Delsarte–Yudin bounds for 104 particles on the sphere S³ with the Gaussian core exp(−10r²)

N = 104 classical particles lie on the unit sphere in ℝ⁴, and r is the chord between two. The energy E sums exp(−10r²) over all 5356 pairs, and E₀ is its minimum.

Bounds are rounded outwards (lower ones down, upper ones up). Gaps come from the printed bounds, and shares of the gap are rounded so that they add up.

With t = x·y = 1 − r²/2, a pair has f(t) = exp(20t − 20). The zonal polynomials of S³ are P₁ = t, P₂ = (4t² − 1)/3, P₃ = 2t³ − t, P₄ = (16t⁴ − 12t² + 1)/5, P₅ = (16t⁵ − 16t³ + 3t)/3, P₆ = (64t⁶ − 80t⁴ + 24t² − 1)/7, … By the addition theorem, each structure factor S_k = 1 + (1/52) Σ_pairs P_k(t) is a sum of squares. For h = Σ c_k P_k,
E = 5408 c₀ − 52 h(1) + Σ_pairs (f − h) + 52 Σ_(k≥1) c_k S_k,
so E₀ ≥ 5408 c₀ − 52 h(1) if h ≤ f and c₁, c₂, … ≥ 0.

Where should h touch f? The uniform moments are ⟨t^j⟩ = 0, 1/4, 0, 1/8, 0, 5/64, 0, 7/128, 0, … If S₁ to S_m vanished, a particle's 103 partners would have Σ t^j = 104⟨t^j⟩ − 1 = −1, 25, −1, 12, −1, 57/8, −1, 75/16, −1, … up to j = m. Rule m, the Gauss or Radau quadrature for these sums, puts w partners at each root t of a polynomial. As f's derivatives are nonnegative, its Hermite interpolant there is an h ≤ f. Each has c_k ≥ 0, and proves E₀ ≥ 52 Σ w f. The last column is the rule's own 1 + Σ w P_(m+1)(t), which no real configuration can make negative. The table skips some m, and its entries are calculated from the unrounded t and w.
m | polynomial | t (w) | f(t) | lower bound | S_(m+1)
1 | 103t + 1 | −0.010 (103) | 1.697×10⁻⁹ | 9×10⁻⁶ | −33
2 | (t + 1)(17t − 4) | −1 (20.43), 4/17 (82.57) | 4.2×10⁻¹⁸, 2.280×10⁻⁷ | 0.0009 | −37
3 | 33t² + t − 8 | −0.508 (50.93), 0.477 (52.07) | 8.014×10⁻¹⁴, 2.892×10⁻⁵ | 0.07 | −19
4 | (t + 1)(24t² − 7t − 4) | −1 (7.22), −0.288 (56.82), 0.579 (38.96) | 4.2×10⁻¹⁸, 6.537×10⁻¹², 0.0002219 | 0.44 | −20
5 | 90t³ + 6t² − 43t − 1 | −0.714 (25.14), −0.023 (50.83), 0.671 (27.04) | 1.3×10⁻¹⁵, 1.296×10⁻⁹, 0.001376 | 1.93 | −12
7 | 296t⁴ + 40t³ − 207t² − 15t + 16 | −0.816 (13.58), −0.335 (35.91), 0.262 (37.05), 0.755 (16.46) | 1.7×10⁻¹⁶, 2.527×10⁻¹², 3.868×10⁻⁷, 0.007403 | 6.33 | −7.7
8 | (t + 1)(640t⁴ − 136t³ − 384t² + 51t + 24) | −1 (1.75), −0.699 (19.74), −0.203 (35.54), 0.341 (31.9), 0.774 (14.08) | 4.2×10⁻¹⁸, 1.7×10⁻¹⁵, 3.535×10⁻¹¹, 1.888×10⁻⁶, 0.01086 | 7.95 | −6.6
9 | 784t⁵ + 240t⁴ − 688t³ − 144t² + 111t + 9 | −0.877 (7.61), −0.541 (23.28), −0.076 (32.47), 0.403 (27.12), 0.786 (12.51) | 4.9×10⁻¹⁷, 4.104×10⁻¹⁴, 4.478×10⁻¹⁰, 6.509×10⁻⁶, 0.01384 | 9.014 | −2.5
10 | (t + 1)(816t⁵ + 80t⁴ − 680t³ − 48t² + 102t + 3) | −1 (0.83), −0.810 (10.52), −0.468 (23.59), −0.029 (30.46), 0.421 (25.47), 0.789 (12.13) | 4.2×10⁻¹⁸, 1.9×10⁻¹⁶, 1.767×10⁻¹³, 1.150×10⁻⁹, 9.350×10⁻⁶, 0.01463 | 9.244 | 2.4
At m = 11, 104t⁶ + 168t⁵ − 60t⁴ − 140t³ − 3t² + 21t + 1 has a root outside (−1, 1). Rule 10 has S₁₂ = 10, S₁₃ = −2.6, S₁₄ = −3.3, S₁₅ = 1.1, S₁₆ = 1.4.

For an explicit h of degree 5, round the nodes to −0.7, −0.7, 0, 0, 0.7, 0.7 (doubled where h is tangent). Calculated unrounded and shown to 6 decimals (or to one digit where that would give 0), f's divided differences are
order 0: 2×10⁻¹⁵, 2×10⁻¹⁵, 2×10⁻⁹, 2×10⁻⁹, 0.002479, 0.002479
order 1: 3×10⁻¹⁴, 3×10⁻⁹, 4×10⁻⁸, 0.003541, 0.049575
order 2: 4×10⁻⁹, 5×10⁻⁸, 0.005059, 0.065763
order 3: 7×10⁻⁸, 0.003613, 0.08672
order 4: 0.002581, 0.059362
order 5: 0.040558
h = 2×10⁻¹⁵ + (3×10⁻¹⁴)(t + 0.7) + (4×10⁻⁹)(t + 0.7)² + (7×10⁻⁸)(t + 0.7)²t + 0.002581(t + 0.7)²t² + 0.040558(t + 0.7)²t²(t − 0.7)
= 2×10⁻⁹ + (4×10⁻⁸)t − 0.012647t² − 0.01626t³ + 0.030972t⁴ + 0.040558t⁵
= 0.00071 + 0.004544 P₁ + 0.007936 P₂ + 0.012149 P₃ + 0.009679 P₄ + 0.007605 P₅.
Here f − h = (t + 0.7)²t²(t − 0.7)² f⁽⁶⁾(ξ)/720 ≥ 0, h(1) = 0.042623 and E₀ ≥ 1.6.

Rule 10 violates S₁₃ ≥ 0. Linear programs go further, with h ≤ f proved in interval arithmetic.
degree | k > 10 held at S_k ≈ 0 | nearest shells t (w) with w ≥ 0.01, uncertified | lower bound | next S_k ≤ −0.002 (k ≤ 30) | seconds
13 | 13 | −0.023 (30.03), 0.423 (25.29), 0.789 (12.1) | 9.258 | S₁₄ = −5.7 | 0.09
14 | 13, 14 | 0.018 (25.65), 0.43 (24.35), 0.79 (12) | 9.311 | S₁₅ = −4.3 | 0.09
15 | 13, 14, 15 | 0.103 (17.13), 0.441 (22.74), 0.79 (11.87) | 9.365 | S₁₆ = −3.6 | 0.1
16 | 13, 14, 15, 16 | 0.197 (13.1), 0.455 (20.31), 0.791 (11.75) | 9.411 | S₁₇ = −2.5 | 0.1
30 | 13, 14, 15, 16, 17, 21, 25, 26, 27 | 0.278 (12.72), 0.471 (16.96), 0.792 (11.66) | 9.442 | – | 0.1

The best of 1000 numerical descents has, numerically, 16 kinds of site, with t from −0.998 to 0.826. Its verified energy gives 9.442 ≤ E₀ ≤ 9.859. Relative to the upper bound, the gap is 100% at degree 1, 100% at 2, 99% at 3, 96% at 4, 80% at 5, 36% at 7, 19% at 8, 8.6% at 9, 6.2% at 10, 6.1% at 13, 5.6% at 14, 5.0% at 15, 4.5% at 16 and 4.2% at 30.

Of the remaining gap of 0.417, Σ (f − h) supplies 40.1% (all shares are uncertified, and from unrounded values). Here the trial's pairs are assigned to the relaxed optimum's nearest shell in t, for the first 7 of 10:
r | partners, relaxed | partners, trial | share of gap
0.645 | 11.7 | 11.9 | 36.6%
1.028 | 17.0 | 17.21 | 2.4%
1.201 | 12.7 | 12.67 | 0.4%
1.427 | 15.3 | 15.38 | under 0.1%
1.501 | 11.8 | 10.96 | under 0.1%
1.643 | 8.82 | 9.33 | under 0.1%
1.742 | 10.0 | 10.27 | under 0.1%
The S_k supply 59.9%, with 16.4% from those that the next table leaves out. Forbidding P_k at degree 30 adds the last column to the relative gap. A 0 means zero within the solvers' tolerance.
k | c_k | relaxed S_k | trial S_k | share of gap | loss
1 | 0.0179 | 0 | 0.00045 | 0.1% | 96%
2 | 0.0343 | 0 | 0.0011 | 0.5% | 96%
6 | 0.0458 | 0 | 0.015 | 8.7% | 70%
8 | 0.0192 | 0 | 0.022 | 5.4% | 28%
9 | 0.00867 | 0 | 0.18 | 19.1% | 11%
10 | 0.00231 | 0 | 0.27 | 7.8% | 0.32%
11 | 0 | 5.0 | 4.3 | 0% | 0
12 | 0 | 3.9 | 3.7 | 0% | 0
13 | 0.000928 | 0 | 0.17 | 1.9% | 0.90%

No slack term can exceed the gap, so a ground state has every r ≥ 0.19 (by interval bounds on the last f − h; the trial's least is 0.589) and S₁ ≤ 0.417/(52c₁) ≤ 0.45, or |Σx| ≤ 6.9.